Barta's rule for the spin-1/2 XXZ model on a graph of six sites and seven bonds

The bonds ⟨ij⟩ are 1–2, 1–3, 2–3, 3–4, 3–5, 3–6, 5–6. H = Σ J [SᵢˣSⱼˣ + SᵢʸSⱼʸ + Δ SᵢᶻSⱼᶻ], in the sector whose total Sᶻ is N below its maximum. Does Barta's rule, that E₀ ≥ min Hψ/ψ for positive ψ, apply to the lowest level E₀ of the sector named? Enclose that level.
  (a) N = 3; J = 4 on 1–2, 3–4, 5–6 and 8 elsewhere; Δ = −2; even under the site swap (1 2)(5 6), even under the site swap (1 5)(2 6) and odd under ↑ ↔ ↓
  (b) N = 3; J = 4; Δ = 1; even under the site swap (1 2)(5 6), even under the site swap (1 5)(2 6) and odd under ↑ ↔ ↓
  (c) N = 3; J = 4; Δ = 1/2; even under the site swap (1 2)(5 6), even under the site swap (1 5)(2 6) and odd under ↑ ↔ ↓
  (d) N = 3; J = 4; Δ = 2; even under the site swap (1 2)(5 6), even under the site swap (1 5)(2 6) and odd under ↑ ↔ ↓

Bounds are rounded outwards (lower ones down, upper ones up). Percentages come from the rounded numbers as printed.

(a) The amplitudes (with their weights) are ψ₁ on ↓↓↓↑↑↑ (4), ψ₂ on ↓↓↑↑↓↑ (8), ψ₃ on ↓↑↓↑↓↑ (4), ψ₄ on ↓↑↓↑↑↓ (4). The weight w counts the configurations that share an amplitude, up to a sign. H is symmetric for the squared norm Σ wψ², and ⟨H⟩ = Σ wψ(Hψ)/Σ wψ². Now
  (Hψ)₁ = −4ψ₁ + 8ψ₂
  (Hψ)₂ = 4ψ₁ + 8ψ₂ + 4ψ₃ + 4ψ₄
  (Hψ)₃ = 8ψ₂ + 4ψ₃ + 4ψ₄
  (Hψ)₄ = 8ψ₂ + 4ψ₃ + 4ψ₄
The rule needs every off-diagonal element of H to be negative or zero. Around ψ₃ → ψ₂ → ψ₄ → ψ₃ the elements are 8, 4, 4. An odd number are positive, and changing the signs of amplitudes keeps the elements' product. So they cannot all be made negative, and the rule does not apply.

For an upper bound, ψ = (11, −4, 2, 2) has Hψ = (−76, 28, −16, −16) and ⟨H⟩ = (−3344 − 896 − 128 − 128)/(484 + 128 + 16 + 16) = −1124/161 ≤ −6.9813. Yet (1, 3, 3, 3) goes to (20, 52, 48, 48), from which the rule would give the false E₀ ≥ 16.

Making every off-diagonal element negative can only lower E₀, as replacing ψ by |ψ| shows, and then the rule holds. That matrix maps (2, 1, 1, 1) to (−16, −8, −8, −8), so E₀ ≥ −8. Completing squares keeps the signs:
  ⟨ψ|H + 7|ψ⟩ = (4/3)(3ψ₁ + 8ψ₂)² + (4/11)(8ψ₂ + 11ψ₃ + 4ψ₄)² + (28/165)(8ψ₂ + 15ψ₄)² + (8/15)ψ₂² ≥ 0,
so E₀ ≥ −7.

Hence −7 ≤ E₀ ≤ −6.9813, a gap of 0.38% of the trial energy's depth below the best unsymmetrized configuration (at −2). Numerically (uncertified) E₀ ≈ −6.9863, so the lower bound has 73% of the slack.

(b) Now
  (Hψ)₁ = −ψ₁ + 4ψ₂
  (Hψ)₂ = 2ψ₁ + ψ₂ + 2ψ₃ + 2ψ₄
  (Hψ)₃ = 4ψ₂ − 5ψ₃ + 4ψ₄
  (Hψ)₄ = 4ψ₂ + 4ψ₃ − 5ψ₄
Around ψ₃ → ψ₂ → ψ₄ → ψ₃ the elements are 4, 2, 4, so again the rule does not apply.

For an upper bound, ψ = (0, 0, 1, −1) has Hψ = (0, 0, −9, 9) and ⟨H⟩ = (−36 − 36)/(4 + 4) = −9. Yet (2, 3, 2, 2) goes to (10, 15, 10, 10), from which the rule would give the false E₀ ≥ 5.

With its off-diagonal elements made negative, H maps (1, 2, 5, 5) to (−9, −20, −53, −53), so E₀ ≥ −53/5 = −10.6. Better,
  ⟨ψ|H + 9|ψ⟩ = 8(2ψ₁ + ψ₂)² + 16(ψ₂ + ψ₃ + ψ₄)² + 56ψ₂² ≥ 0,
so E₀ ≥ −9. The bounds meet, so E₀ = −9.

(c) Now
  (Hψ)₁ = −(3/2)ψ₁ + 4ψ₂
  (Hψ)₂ = 2ψ₁ + (3/2)ψ₂ + 2ψ₃ + 2ψ₄
  (Hψ)₃ = 4ψ₂ − (7/2)ψ₃ + 4ψ₄
  (Hψ)₄ = 4ψ₂ + 4ψ₃ − (7/2)ψ₄
Around ψ₃ → ψ₂ → ψ₄ → ψ₃ the elements are 4, 2, 4, so again the rule does not apply.

For an upper bound, ψ = (0, 0, 1, −1) has Hψ = (0, 0, −15/2, 15/2) and ⟨H⟩ = (−30 − 30)/(4 + 4) = −15/2 = −7.5. Yet (1, 3, 2, 2) goes to (21/2, 29/2, 13, 13), from which the rule would give the false E₀ ≥ 29/6.

With its off-diagonal elements made negative, H maps (2, 3, 7, 7) to (−15, −55/2, −129/2, −129/2), so E₀ ≥ −129/14 ≥ −9.2143. Better,
  ⟨ψ|H + 15/2|ψ⟩ = (8/3)(3ψ₁ + 2ψ₂)² + 16(ψ₂ + ψ₃ + ψ₄)² + (136/3)ψ₂² ≥ 0,
so E₀ ≥ −15/2. The bounds meet, so E₀ = −15/2 = −7.5.

(d) Now
  (Hψ)₁ = 4ψ₂
  (Hψ)₂ = 2ψ₁ + 2ψ₃ + 2ψ₄
  (Hψ)₃ = 4ψ₂ − 8ψ₃ + 4ψ₄
  (Hψ)₄ = 4ψ₂ + 4ψ₃ − 8ψ₄
Around ψ₃ → ψ₂ → ψ₄ → ψ₃ the elements are 4, 2, 4, so again the rule does not apply.

For an upper bound, ψ = (0, 0, 1, −1) has Hψ = (0, 0, −12, 12) and ⟨H⟩ = (−48 − 48)/(4 + 4) = −12. Yet (2, 2, 1, 1) goes to (8, 8, 4, 4), from which the rule would give the false E₀ ≥ 4.

With its off-diagonal elements made negative, H maps (1, 2, 6, 6) to (−8, −26, −80, −80), so E₀ ≥ −40/3 ≥ −13.3334. Better,
  ⟨ψ|H + 12|ψ⟩ = (16/3)(3ψ₁ + ψ₂)² + 16(ψ₂ + ψ₃ + ψ₄)² + (224/3)ψ₂² ≥ 0,
so E₀ ≥ −12. The bounds meet, so E₀ = −12.